Beyond T2 with three-electron density matrices: thiirane (C₂H₄S), (6e, 6o)

The model geometry is C2v, with these bond lengths in Å: C1–C2 1.48; each C–S 1.81; C1–H1, C1–H2, C2–H3, C2–H4 1.09. Angle: H1–C1–C2 118°. Dihedral: S–C1–C2–H3 −107°. H is the Coulomb Hamiltonian of 6 electrons in the 6 natural orbitals of a ¹A₁ CASSCF/cc-pVDZ solution, with 13 inner orbitals (6 a₁, 1 a₂, 3 b₁, 3 b₂) kept full. This finite model is defined by its integrals in double precision, and its lower bounds say nothing about the continuum.

Orbitals (C2v labels; main atomic weights):
1 (a₁): σ(C1–C2); C 2p 70%, C 2s 17%
2 (b₂): σ(C–S); S 3p 61%, C 2p 33%
3 (a₁): σ(C–S); C 2p 58%, S 3p 40%
4 (b₂): σ*(C–S); C 2p 57%, S 3p 37%
5 (a₁): σ*(C–S); S 3p 45%, C 2p 31%
6 (b₂): σ*(C1–C2); C 2p 62%, C 2s 34%

The determinant Φ with occupations |222000⟩ lies at −475.5695 hartree. E is H's lowest singlet eigenvalue, in millihartree (mEh) from there, and −E will be called the correlation energy. How much of the gap that the two-electron conditions leave do the four three-electron conditions close, and which of them matter?

Energy bounds are rounded outwards (lower ones down, upper ones up). The gaps and percentages that follow come from the printed numbers, except the last sentence's shares, which are rounded to add up to 100%.

⟨H⟩ is linear in the one- and two-electron density matrices (the moments), so its minimum under conditions that every state obeys is a lower bound, here certified in interval arithmetic. The minimizing moments are called the optimum. With annihilators a, occupations n = a†a and their total N, ⟨B†B⟩ ≥ 0 for any linear combination B of monomials aa (D), a†a† (Q) or a†a (G). For aaa (T1) or a†aa (T2), the three-electron terms cancel in ⟨B†B + BB†⟩ ≥ 0. The moments are spin-invariant, and obey the sum rules ⟨X(N − 6)⟩ = ⟨XS_z⟩ = 0 for X = 1 or a†a.

Full CI (92 ¹A₁ functions) gives a state Ψ with the leading weights |222000⟩ 0.953, |211110⟩ 0.013, |202200⟩ 0.0088, |121101⟩ 0.0054, |022002⟩ 0.0045, |220200⟩ 0.0043. Ψ proves E ≤ −65.3368 and is numerically exact, so a lower bound's gap to that is its own slack. With two-electron moments alone:
conditions | E ≥ | gap | gap over −E | seconds
DQG | −70.61 | 5.2732 | 8.1% | 0.05
DQG+T1 | −66.669 | 1.3322 | 2.0% | 0.1
DQG+T1+T2 | −65.559 | 0.2222 | 0.34% | 0.4

T1 and T2 each ask only that a sum of two squares be positive. With three-electron moments as further unknowns, each square can be held positive alone: ⟨B†B⟩ ≥ 0 for B of type aaa (D3) and a†a†a† (Q3), which add up to T1, and a†aa (E3) and a†a†a (F3), which add up to T2. The sum rules, now also with X = a†a†aa, tie the 20 electron triples to the 15 pairs. The unknowns grow from 201 to 1,571, and the new conditions are matrices of these sizes, by spatial symmetry.
operators | a₁ | b₂
D3, Q3, spin 1/2 | 35 | 35
D3, Q3, spin 3/2 | 10 | 10
E3, F3, spin 1/2 | 108 | 108
E3, F3, spin 3/2 | 45 | 45

Each line below adds some of them to DQG+T1+T2. An eigenvalue is the least value of a condition's mean square over B with coefficients of norm 1, and the last column has those below −10⁻⁵ of the conditions left out, at the optimum found. That optimum is uncertified. Its three-electron moments do not enter ⟨H⟩ and need not be unique, so one violated inequality can sometimes be mended at no cost, even where the whole condition cannot.
added | E ≥ | gap over −E | share of the DQG+T1+T2 gap closed | seconds | eigenvalues
D3 and Q3 | −65.559 | 0.34% | 0% | 14 | E3 −0.0019, F3 −0.0017
E3 | −65.3665 | 0.045% | 87% | 7.4 | Q3 −0.00009, F3 −0.00021
F3 | −65.3646 | 0.043% | 87% | 4.9 | D3 −0.00010, E3 −0.00016
E3 and F3 | −65.3429 | 0.0093% | 97% | 7.1 | –
all four | −65.3427 | 0.0090% | 97% | 13 | –

With D3 and Q3, the optimum violates E3, for example on orbitals 1 [σ(C1–C2)], 4 [σ*(C–S)] and 6 [σ*(C1–C2)]. Take B₁ = a†₆↓a₄↑a₁↑ and B₂ = a†₁↓a₆↑a₄↑.
rounded mean of | Ψ | optimum
B₁†B₁ = n₁↑n₄↑(1−n₆↓) = n₁↑n₄↑ − n₁↑n₄↑n₆↓ | 0.019935 | 0.019988
B₂†B₂ = (1−n₁↓)n₄↑n₆↑ | 0.000183 | 0.000060
B₁†B₂ = n₄↑a†₁↑a†₁↓a₆↓a₆↑ | −0.001708 | −0.001212
In the last column the cross term's size exceeds the Cauchy–Schwarz limit √(0.019988×0.000060) = 0.001095. For B = B₁ + 13B₂, ⟨B†B⟩ = 0.019988 + 169×0.000060 − 26×0.001212 = −0.001384, against 0.006454 in Ψ. T2 lets this pass, because the optimum's ⟨BB†⟩ is about 161, which makes up for it. Imposing this 2×2 block alone gains next to nothing.

With E3, the optimum violates F3, for example on orbitals 1 [σ(C1–C2)], 3 [σ(C–S)], 4, 5 [σ*(C–S)] and 6 [σ*(C1–C2)]. Take B₁ = a†₆↑a†₆↓a₃↓, B₂ = a†₅↑a†₅↓a₃↓, B₃ = a†₄↑a†₄↓a₃↓ and B₄ = a†₁↑a†₁↓a₃↓.
rounded mean of | Ψ | optimum
B₁†B₁ = n₃↓(1−n₆↑)(1−n₆↓) = n₃↓ − n₃↓n₆↑ − n₃↓n₆↓ + n₃↓n₆↑n₆↓ | 0.970736 | 0.970697
B₂†B₂ = n₃↓(1−n₅↑)(1−n₅↓) | 0.970445 | 0.970401
B₃†B₃ = n₃↓(1−n₄↑)(1−n₄↓) | 0.961497 | 0.961447
B₄†B₄ = (1−n₁↑)(1−n₁↓)n₃↓ | 0.004814 | 0.004785
B₁†B₂ = n₃↓a†₅↑a†₅↓a₆↓a₆↑ | 0.000781 | 0.000795
B₁†B₃ = n₃↓a†₄↑a†₄↓a₆↓a₆↑ | 0.001031 | 0.001045
B₁†B₄ = n₃↓a†₁↑a†₁↓a₆↓a₆↑ | −0.066391 | −0.066466
B₂†B₃ = n₃↓a†₄↑a†₄↓a₅↓a₅↑ | 0.003089 | 0.003098
B₂†B₄ = n₃↓a†₁↑a†₁↓a₅↓a₅↑ | −0.013807 | −0.013943
B₃†B₄ = n₃↓a†₁↑a†₁↓a₄↓a₄↑ | −0.007148 | −0.007271
For B = 9B₁ + 2B₂ + B₃ + 128B₄, the last column gives ⟨B†B⟩ = 81×0.970697 + 4×0.970401 + 0.961447 + 16384×0.004785 + 36×0.000795 + 18×0.001045 − 2304×0.066466 + 4×0.003098 − 512×0.013943 − 256×0.007271 = −0.211086, against 0.540563 in Ψ. T2 lets this pass, because the optimum's ⟨BB†⟩ is about 248, which makes up for it. Imposing this 4×4 block alone gains next to nothing.

The optima can be compared with Ψ. In this selection, n with no arrow counts both spins, and S is an orbital's spin.
rounded mean of | Ψ | all four | DQG+T1+T2 | DQG
n₁ | 1.980 | 1.980 | 1.980 | 1.978
n₂ | 1.963 | 1.963 | 1.962 | 1.958
n₃ | 1.962 | 1.962 | 1.962 | 1.959
n₄ | 0.047 | 0.047 | 0.048 | 0.050
n₅ | 0.027 | 0.027 | 0.027 | 0.032
n₆ | 0.021 | 0.021 | 0.021 | 0.023
a†₄↑a†₄↓a₂↓a₂↑ | −0.093 | −0.093 | −0.094 | −0.109
a†₆↑a†₆↓a₁↓a₁↑ | −0.068 | −0.068 | −0.068 | −0.076
a†₄↑a†₄↓a₃↓a₃↑ | −0.065 | −0.065 | −0.065 | −0.066
S₄·S₅ | −0.008 | −0.008 | −0.008 | −0.004
S₂·S₃ | −0.007 | −0.007 | −0.007 | −0.005

So −65.3427 ≤ E ≤ −65.3368. The three-electron conditions divide the gap by about 0.2222/0.0059 = 38, for 33 times the run time. What is left is the sum of the certificate's squares in Ψ. In the one found, before rounding, E3 holds 50%, F3 holds 45%, D3 holds 3% and the others 2%.